Two electrons in a harmonic trap with a barrier, in one dimension

Two electrons (ħ = m = 1) move in the continuum on the whole line, in the potential v(x) = 0.5x² + 5 exp(−(x − 0.5)²). They have the softened Coulomb repulsion w(r) = 1/√(r² + 1). E is the lowest singlet, and E′ the lowest triplet.

Bounds, including those on v, orbital energies and Onsager's cost, are rounded outwards (lower ones down, upper ones up); a tiny safety margin can shift even round values. Gaps and the percentage recovered come from the printed numbers.

Cutting the line at ±5 with Neumann conditions can only lower E, and v ≥ 12.500 outside. With one or two electrons out there, their repulsion dropped and the rest bounded as below, the energy is at least 1.926 + 12.500 = 14.426 or 2 × 12.500 = 25.000. So a lower bound for |x| < 5 holds on the whole line, up to 14.426.

Inside the cuts, orbitals 1 to 4 have energies of at least 1.926, 3.503, 3.670, 5.039. Dropping w gives E ≥ 2 × 1.926 = 3.852.

Onsager: w is positive definite, so the two electrons with countercharges 0.8 and 1.2 at −1.75 and −1 have energy ≥ 0, self-terms included. In place of their repulsion, v gains 0.8w(|x + 1.75|) + 1.2w(|x + 1|), at a cost of ½(2 + 0.8² + 1.2²)w(0) + 0.96w(0.75) ≤ 2.809. The new levels inside the cuts give E ≥ 2 × 3.662 − 2.809 = 4.515, recovering 79% of w's effect (about 0.842).

A preliminary trial state gives E ≤ 4.7. Bazley's inequality w ≥ P[P(w + c)⁻¹P]⁻¹P − c holds for any projection P and shift c > 0. If P keeps the orbital products with energy under the cutoff 4.7 + c, all others stay at or above 4.7, and a finite matrix gives the bound. For the orbitals (1,1) alone, ⟨w⟩ ≈ 0.847 would become 1/0.6526 − 0.7 ≈ 0.832 at c = 0.7. The cutoff 5.4 keeps one singlet and gives 4.684. The final trial state's main configurations in the first eight orbitals have these uncertified weights.
orbitals | energy | in that matrix's lowest state | in the final trial state
(1,1) | 2 × 1.926 = 3.852 | 1.0000 | 0.9980
(1,4) | 1.926 + 5.039 = 6.965 | left out | 0.0008
(3,3) | 2 × 3.670 = 7.340 | left out | 0.0006
all others | – | under 0.0005 | 0.0006

Rayleigh–Ritz with walls at ±5 gives upper bounds, and gaps are relative to w's effect, 0.842.
c | cutoff | Neumann states | lower | upper | gap | time
0.7 | 5.4 | 1 | 4.684 | 4.700 | 1.9% | 20 ms
2 | 6.7 | 3 | 4.6918 | 4.6996 | 0.93% | 20 ms
3 | 7.7 | 8 | 4.69316 | 4.69413 | 0.12% | 20 ms
7 | 11.7 | 24 | 4.69355 | 4.69368 | 0.015% | 20 ms
15 | 19.7 | 84 | 4.6935762 | 4.6935816 | 0.00064% | 30 ms
So 4.6935762 ≤ E ≤ 4.6935816. The trial state has ⟨w⟩ ≈ 0.835 and largest natural occupations 1.998, 0.002, under 0.001, under 0.001.

The same method encloses the other state.
state | bound without w (inside the cuts) | main orbitals and weight | lower | upper | minus E
lowest triplet | 5.429 | (1,2), 94% | 5.7540782 | 5.7540846 | [1.0604966, 1.0605084]

Other repulsions give:
w | E | E′ − E
0.1/√(r² + 1) | [3.93706, 3.93707] | [1.52727, 1.52729]
0.25/√(r² + 1) | [4.06386, 4.06387] | [1.45092, 1.45094]
0.5/√(r² + 1) | [4.27458, 4.27459] | [1.32156, 1.32159]
1.5/√(r² + 1) | [5.10896, 5.10897] | [0.79976, 0.79978]